Quantum free energy of a crystal with the L1₀ structure at T = 1/2

An infinite crystal has lattice vectors (1, 1, 0), (1, −1, 0) and (0, 0, 2), with A of mass 1 at (0, 0, 0) and B of mass 2 at (1, 0, 1). Each pair along a unit vector n has energy ½κ(n·(u − u′))² in its displacements, with κ = 2 at distance √2 and κ = 1 at distance 2. With ħ and Boltzmann's constant 1, bound W, the excess of the quantum over the classical free energy per mode.

Bounds are rounded outwards (lower ones down, upper ones up), and the gaps between them come from the printed numbers.

W is the mean of g = T ln(sinh y/y), y = √x, over the eigenvalues x = ω² of D, the matrix of force constants with each row divided by the mass of its site. As a sum of T ln(1 + x/ν²) over Matsubara frequencies ν, g(x) has derivatives of alternating sign. Since (a − b)² ≤ 2a² + 2b² for each spring, x is at most twice the highest ω² of one atom with the rest clamped, so x ≤ 20.

Site A has eight springs of 2 to mass 2, four springs of 2 to mass 1 and six springs of 1 to mass 1, so its own block of D has eigenvalues 10, 10, 10 and it adds to tr D² 3×10² + 8×2 + 4×4 + 6×1 = 338.
Site B has four springs of 2 to mass 2, eight springs of 2 to mass 1 and six springs of 1 to mass 2, so its own block of D has eigenvalues 5, 5, 5 and it adds to tr D² 3×5² + 4×1 + 8×2 + 6×1/4 = 193/2.

For k = 0, 1, …, the moments mₖ = ⟨xᵏ⟩ begin 1, 15/2, 869/12, 3249/4, 159099/16, 2054525/16, 164966509/96, 755461877/32. The means of (20 − x)xᵏ begin 25/2, 931/12, 7633/12, 100821/16, 1127455/16, 81576491/96.

A Gauss, Radau or Lobatto rule replaces the spectrum by a few weighted nodes with the same moments up to order K, fixing none, one or both ends of x's range as nodes. The others are the roots of a polynomial that is orthogonal under the weight which vanishes at those ends. The rule integrates a Hermite interpolant of g, whose remainder has one sign, so rules with a node at 0 give lower bounds and the others upper bounds.
K = 1: Lobatto gives (5/8) g(0) + (3/8) g(20), so W ≥ 0.427.
   Gauss gives g(15/2), so W ≤ 0.517.
K = 2: Radau gives (194/869) g(0) + (675/869) g(869/90), so W ≥ 0.4965.
   Radau gives 0.90623 g(931/150) + (194/2069) g(20) ≈ 0.3981 + 0.1069, so W ≤ 0.5050.
K = 3: Lobatto gives 0.15186 g(0) + 0.80185 g(7633/931) + 0.046293 g(20) ≈ 0 + 0.4470 + 0.0528, so W ≥ 0.4998.
   Gauss, from the roots of 2328x² − 38754x + 122069, gives 0.60032 g(4.2192) + 0.39968 g(12.428) ≈ 0.1875 + 0.3140, so W ≤ 0.5015.
K = 4: Radau, from the roots of 488276x² − 9076158x + 34755057, gives 0.058788 g(0) + 0.63062 g(5.3953) + 0.310596 g(13.1929) ≈ 0 + 0.24506 + 0.25601, so W ≥ 0.50107.
   Radau, from the roots of 1112756x² − 16944158x + 48542297, gives 0.5300 g(3.826) + 0.45681 g(11.401) + 0.013202 g(20) ≈ 0.15152 + 0.33470 + 0.01506, so W ≤ 0.50128.

Gaps are relative to the last row's midpoint, W ≈ 0.501.
K | W ≥ | W ≤ | gap/W
5 | 0.501142 | 0.501189 | 0.0094%
6 | 0.5011705 | 0.5011793 | 0.0018%
7 | 0.5011732 | 0.5011753 | 0.00042%
8 | 0.50117444 | 0.50117485 | 8.2×10⁻⁵%
These rules and 12 exact moments took 0.5 s. The Wigner–Kirkwood series begins 5/8 − 869/4320 + 361/2520 − 53033/403200 ≈ 0.4356. Over a range of T, K = 8 gives:
T | W ≥ | W ≤
2 | 0.153239 | 0.153240
1 | 0.291014 | 0.291015
1/2 | 0.501174 | 0.501175
1/4 | 0.738679 | 0.738735
1/8 | 0.94025 | 0.94076

The derivatives of √x alternate too, so the K = 8 rules put the zero-point energy per mode at 1.3127 ≤ ⟨ω⟩/2 ≤ 1.3159.